The scattering length of the potential e^(−r) − e^(−5r) in the s wave, bounded by its Born series

In the continuum in three dimensions, H = −∇² + g v(r) (ħ = 1, mass ½), with v(r) = e^(−r) − e^(−5r). At zero energy and ℓ = 0 the radial function R approaches 1 − a/r. How tightly do N Born terms confine a at g = 8 and g = −0.88, and what changes with v multiplied by e^(−r)?

Bounds are rounded outwards (lower ones down, upper ones up), as is the limit on the eigenvalues x, but coefficients in formulas go to the nearest. Percentages, except shares of μ, come from the printed numbers.

Expand r R = Σ(−g)ⁿfₙ from the free solution f₀ = r. Later orders are bounded and solve −fₙ₊₁″ = v fₙ with fₙ₊₁(0) = 0. Then a = m₀g − m₁g² + m₂g³ − …, with mₙ = fₙ₊₁(∞).

v f₀ = r e^(−r) − r e^(−5r)
f₁ = 248/125 − (2 + r)e^(−r) + (2/125 + r/25)e^(−5r)
m₀ = 248/125 = 1.984
v f₁ = 248e^(−r)/125 − (2 + r)e^(−2r) − 248e^(−5r)/125 + (252/125 + 26r/25)e^(−6r) − (2/125 + r/25)e^(−10r)
f₂ = 20588/16875 − 248e^(−r)/125 + (3/4 + r/4)e^(−2r) + 248e^(−5r)/3125 − (443/6750 + 13r/450)e^(−6r) + (3/12500 + r/2500)e^(−10r)
m₁ = 20588/16875 ≈ 1.220030
m₂ ≈ 0.8159177, m₃ ≈ 0.5519650, m₄ ≈ 0.3741132, m₅ ≈ 0.2536529, m₆ ≈ 0.1719898

These are moments of a positive measure μ on the eigenvalues x of the Birman–Schwinger kernel K = √v (−∇²)⁻¹ √v, and a = ∫ g dμ/(1 + gx). Here Tr K = 24/25 = 0.96, which exceeds each x, so 0 < x < 1/1.04. For g > −1.04, Jensen's inequality for dμ shows that (248g/125)/(1 + 5147g/8370) is below a for repulsion and above it for attraction. For x dμ it gives a ≤ 248g/125 − (20588g²/16875)/(1 + 0.668769g). For (1 − 1.04x)dμ, whose mean is (m₁ − 1.04m₂)/(m₀ − 1.04m₁) ≈ 0.519423, it gives a ≥ 1.55539g/(1 + 0.519423g) + 0.428609g/(1 + 25g/26). With m₀m₂ − m₁² ≈ 0.13031, m₀m₃ − m₁m₂ ≈ 0.099655 and m₁m₃ − m₂² ≈ 0.0076920, the two-point Gauss rule sharpens the first formula to (248g/125 + 0.297256g²)/(1 + 0.764761g + 0.0590290g²). Decimals are shown rounded, while these formulas, the Born sums and the bounds use unrounded ones. The tables use such rules for N moments, fixing nodes at the ends of the range as needed (Radau, Lobatto), and gaps are relative to a as found by direct integration.

At g = 8 the series diverges, its radius being below m₀/m₁ ≈ 1.626:
N | Born sum | lower | upper | gap
1 | 15.87 | 1.82 | 15.9 | 435%
2 | −62.21 | 2.68 | 6.89 | 130%
3 | 355.5 | 2.80 | 3.58 | 24%
4 | −1905 | 3.202 | 3.51 | 9.5%
5 | 10350 | 3.207 | 3.2411 | 1.1%
6 | −56140 | 3.23323 | 3.2399 | 0.21%
7 | 304500 | 3.23331 | 3.233870 | 0.017%
Direct integration (uncertified) gives 3.233799, so the upper bound has 90% of the slack at N = 4.

At g = −0.88 the sector has no bound state, since 0.88 < 1.04:
N | Born sum | lower | upper | gap
1 | −1.746 | −11.35 | −1.74 | 236%
2 | −2.691 | −7.89 | −3.80 | 101%
3 | −3.247 | −4.98 | −4.041 | 23%
4 | −3.578 | −4.19 | −4.06663 | 3.0%
5 | −3.775 | −4.0705 | −4.067234 | 0.080%
6 | −3.893 | −4.06736 | −4.06725467 | 0.0026%
Direct integration (uncertified) gives −4.06725493, so the four-term sum misses by 12% and the Gauss rule by 0.015%.

With v multiplied by e^(−r):
v f₀ = r e^(−2r) − r e^(−6r)
f₁ = 13/54 − (1/4 + r/4)e^(−2r) + (1/108 + r/36)e^(−6r)
m₀ = 13/54 ≈ 0.2407407
v f₁ = 13e^(−2r)/54 − (1/4 + r/4)e^(−4r) − 13e^(−6r)/54 + (7/27 + 5r/18)e^(−8r) − (1/108 + r/36)e^(−12r)
f₂ = 4367/124416 − 13e^(−2r)/216 + (3/128 + r/64)e^(−4r) + 13e^(−6r)/1944 − (71/13824 + 5r/1152)e^(−8r) + (1/10368 + r/5184)e^(−12r)
m₁ = 4367/124416 ≈ 0.03509999
m₂ ≈ 0.005536554, m₃ ≈ 0.0008823045
Now Tr K = 2/9 ≈ 0.22222, so 0 < x < 1/4.5. For g > −4.5, 0.185472g/(1 + 0.123027g) + 0.0552688g/(1 + 2g/9) ≤ a ≤ 13g/54 − (4367g²/124416)/(1 + 0.157737g). At g = 8 that is 0.906 ≤ a ≤ 0.9328, around the integrated 0.92680, a gap of 2.9% instead of 24%. The Gauss rule (13g/54 + 0.00803752g²)/(1 + 0.179187g + 0.00312740g²) gives a ≥ 0.92659. Numerically, the largest x is 1/6.263 instead of 1/1.475, and its share of μ 90% instead of 89%.